How much do the electrons of Zr¹⁵⁺ repel?

Zr¹⁵⁺ (manganese-like zirconium) has 25 electrons and a fixed nucleus, with H = Σᵢ(−½∇ᵢ² − 40/rᵢ) + W (continuum, nonrelativistic, atomic units), where W sums 1/rᵢⱼ over 300 pairs. Bound ⟨W⟩ and ⟨Σ1/rᵢ⟩ in an exact ground state, of energy E.

Bounds are rounded outwards (lower ones down, upper ones up). The gap and percentages come from the printed numbers.

The Hartree–Fock determinant [Ar] 3d⁷ ⁴F gives E ≤ −3440.5. So for any number t, a lower bound L on H + tW gives, in the ground state, t⟨W⟩ ≥ L − E ≥ L + 3440.5. Smearing the 25 electrons to Gaussians of width s lowers their repulsion, and their difference from a screening charge (charges q shaped like exp(−r²/a²)) has a positive Coulomb energy. Dropping that square gives Onsager's inequality W ≥ Σᵢu(rᵢ) − D, with u(r) = maxₛ[Σq erf(r/√(a² + s²))/r − 1/(√(2π)s)] and D = ΣΣqq′/√(π(a² + a′²)). That leaves independent electrons, whose lowest levels we add up. At t = 0, (q, a) = (1.7, 0.037), (5.8, 0.11), (7.8, 0.27), (9.6, 0.45) gives D ≤ 988.04 (the unrounded sum of self-energies near 31.2, 122, 89.9, 81.7 and cross terms near 95.9, 54.9, 40.8, 175, 136, 161). At a few radii, with one term for each Gaussian and the smeared electron's self-energy last, adding the terms as rounded:

r | best s | u(r) | screened charge 40 − ru
0.02 | 0.026 | 40 + 57 + 32 + 24 − 15 = 138 | 37.2
0.05 | 0.035 | 28.4 + 53.3 + 32.0 + 23.9 − 11.4 = 126.2 | 33.7
0.1 | 0.051 | 16.6 + 43.9 + 30.7 + 23.5 − 7.8 = 106.9 | 29.3
0.2 | 0.085 | 8.5 + 27.8 + 26.6 + 22.2 − 4.7 = 80.4 | 23.9
0.5 | 0.19 | 3.40 + 11.59 + 15.10 + 16.36 − 2.10 = 44.35 | 17.8
1 | 0.42 | 1.70 + 5.79 + 7.76 + 9.39 − 0.95 = 23.69 | 16.3

Lower bounds on the filled levels of −½∇² − 40/r + u are 1s² −668.96, 2s² −107.36, 2p⁶ −100.73, 3s² −30.14, 3p⁶ −27.53, 3d⁷ −22.71, so E ≥ −2541.45 − 988.04 ≥ −3529.5. That gap, 89.0 or 2.6% of the upper bound's size, gets divided by t, so t can't be small, while a large t distorts the atom.

The ground state's kinetic energy is |E| (virial theorem), so rescaling it gives the sharper 2|E| − t⟨W⟩ ≤ 2√(|E||L|). As |E| − √(|E||L|) grows with |E| here, 3440.5 may stand for |E|. The table shows both versions.

t | L | ⟨W⟩, plain | ⟨W⟩, rescaled
−1 | −4533.4 | ≤ 1093 | ≤ 1018
−0.95 | −4477.1 | ≤ 1092 | ≤ 1020
−0.7 | −4205.1 | ≤ 1093 | ≤ 1038
−0.5 | −3999.0 | ≤ 1117 | ≤ 1076
−0.2 | −3709.2 | ≤ 1344 | ≤ 1319
0.15 | −3402.2 | ≥ 255 | ≥ 256
0.3 | −3281.6 | ≥ 529 | ≥ 535
0.5 | −3131.7 | ≥ 617 | ≥ 632
0.7 | −2997.0 | ≥ 633 | ≥ 655
1 | −2836.5 | ≥ 604 | ≥ 633
1.5 | −2637.4 | ≥ 535 | ≥ 570

At t = −1, the repulsion is gone, and L = −40²(2/2 + 8/8 + 15/18). Hence ⟨W⟩ ≤ 2(3440.5 − √(3440.5 × 4533.4))/(−1) ≤ 1018.

At t = 0.7, with u and D multiplied by 1.7, (q, a) = (2, 0.041), (6.7, 0.13), (11.3, 0.45), (4.6, 1.3) gives 1.7D ≤ 1229.71 (the unrounded sum of self-energies near 66.2, 234, 192, 11.0 and cross terms near 189, 95.9, 13.6, 310, 45.3, 72.5) and, per electron, the lower bounds 1s² −611.12, 2s² −69.89, 2p⁶ −60.48, 3s² −7.35, 3p⁶ −4.57, 3d⁷ −0.03, so H + tW ≥ −1767.23 − 1229.71 ≥ −2997.0. Hence ⟨W⟩ ≥ 2(3440.5 − √(3440.5 × 2997.0))/0.7 ≥ 655.

So 655 ≤ ⟨W⟩ ≤ 1018, around the determinant's 936. The width is 39% of that value and 4.1 times the energy gap, and rescaling removed 21% of the plain interval. The virial theorem also gives 40⟨Σ1/rᵢ⟩ = ⟨W⟩ + 2|E|, so ⟨Σ1/rᵢ⟩ is between (655 + 6881.0)/40 ≥ 188.4 and (1018 + 7059.0)/40 ≤ 202.0. The determinant has 2 × 39.49 + 2 × 8.91 + 6 × 8.87 + 2 × 3.18 + 6 × 3.08 + 7 × 2.94 ≈ 195.4, subshell by subshell. The ratio of repulsion to nuclear attraction, ⟨W⟩/(⟨W⟩ + 2|E|), lies between 0.084 and 0.129.